13 repelling beads joined by 18 springs

Classical beads a to m move in three dimensions. Each of the springs ab, ac, am, bc, bl, cd, de, ef, eg, fg, fm, gh, hi, ij, ik, jk, jm, kl has the energy r²/2, and each of the 78 pairs of beads adds 1/r², r being their distance. Springs can cross. Enclose the lowest energy E₀.

Bounds are rounded outwards (lower ones down, upper ones up), the best c down, and energies in other dimensions up. Gaps come from the printed bounds.

For any w > 0, 1/r² ≥ m(w) − wr²/2 with m = √(2w), and equality at w = 2/r⁴. Giving each pair a weight w leaves Σ m(w) plus a quadratic form in the positions, with the matrix Ω = L − L(w), where L is the springs' graph Laplacian and L(w) that of the weights. So Ω ⪰ 0 proves E₀ ≥ Σ m(w).

Equal weights. The degrees are 3, 3, 3, 2, 3, 3, 3, 2, 3, 3, 3, 2, 3, and det(λ − L) = λ(λ − 4)³(λ³ − 7λ² + 12λ − 5)²(λ³ − 10λ² + 30λ − 26). Its lowest nonzero root, 0.6228, must cover the eigenvalue 13w of L(w), so w = 0.0479 (rounded down) and E₀ ≥ 24.14.

Paths. There are 18, 24, 24, 12 pairs at graph distances D = 1, 2, 3, 4. Try w = c/D⁴. By Cauchy–Schwarz a pair's r² is at most D times the sum of r² along a shortest path, so it loads each spring there by c/D³, shared equally among such paths. The loads, divided by c, are
am fm jm: 1 + 4/8 + 7/27 + 3/64 = 1.8061
bl cd de gh hi kl: 1 + 3/8 + (9/2)/27 + 4/64 = 1.6042
bc eg ik: 1 + 2/8 + 3/27 + 3/64 = 1.408
ab ac ef fg ij jk: 1 + 2/8 + (5/2)/27 + 1/64 = 1.3582
Loads up to 1 keep Ω ⪰ 0, so c ≈ 0.5537. The unrounded c gives m ≈ 1.0523, 0.2631, 0.1169, 0.0658 and E₀ ≥ 28.85. Testing Ω directly allows c = 0.7013, for 32.46.

Free weights. E is convex in the Gram matrix of the beads, so its minimum in 12 dimensions is easy to find, and its unrounded distances give the best w, here rounded down.
pairs | D | r | w | m
ab ac ef fg ij jk | 1 | 1.286 | 0.73 | 1.20830
am fm jm | 1 | 1.459 | 0.441 | 0.93915
bc eg ik | 1 | 1.353 | 0.596 | 1.09179
bl cd de gh hi kl | 1 | 1.421 | 0.49 | 0.98995
ad al df fh hj jl | 2 | 2.264 | 0.0761 | 0.39013
af aj fj | 2 | 2.424 | 0.0579 | 0.34029
bd cl dg eh hk il | 2 | 2.635 | 0.0414 | 0.28775
bk ce gi | 2 | 2.510 | 0.0504 | 0.31749
bm cm em gm im km | 2 | 2.416 | 0.0586 | 0.34234
ae ak bj cf fi gj | 3 | 2.782 | 0.0333 | 0.25807
ag ai bf cj ej fk | 3 | 3.320 | 0.0164 | 0.18111
be bi cg ck ei gk | 3 | 3.395 | 0.015 | 0.17321
dh dl hl | 3 | 3.640 | 0.0113 | 0.15033
dm hm lm | 3 | 2.710 | 0.037 | 0.27203
ah dj fl | 4 | 3.735 | 0.0102 | 0.14283
bg ci ek | 4 | 3.863 | 0.00898 | 0.13401
bh ch di dk el gl | 4 | 4.010 | 0.00773 | 0.12434
Ω has the diagonal 0.721, 0.937, 0.937, 0.7, 0.937, 0.721, 0.937, 0.7, 0.937, 0.721, 0.937, 0.7, 1.214, and exact elimination finds only the positive pivots 0.721, 0.836, 0.531, 0.322, 0.295, 0.615, 0.293, 0.177, 0.06, 0.135, 0.01, 0.001. So E₀ ≥ 33.894. Weights of 14 digits (0.02 s) give 33.919174, and with the best of 150 descents in 3D,
33.919174 ≤ E₀ ≤ 33.919175.

Relative to the upper bound, the gap is 29% with equal weights, 15% with paths, 4.3% with the best c and under 0.0001% with free weights. The relaxed optimum spans 3 dimensions (numerically), with Σx² = 21.1, 21.1, 4.32 along its principal axes. The best energies found in 1D (70.5618) and in 2D (34.8825) obey the same bound.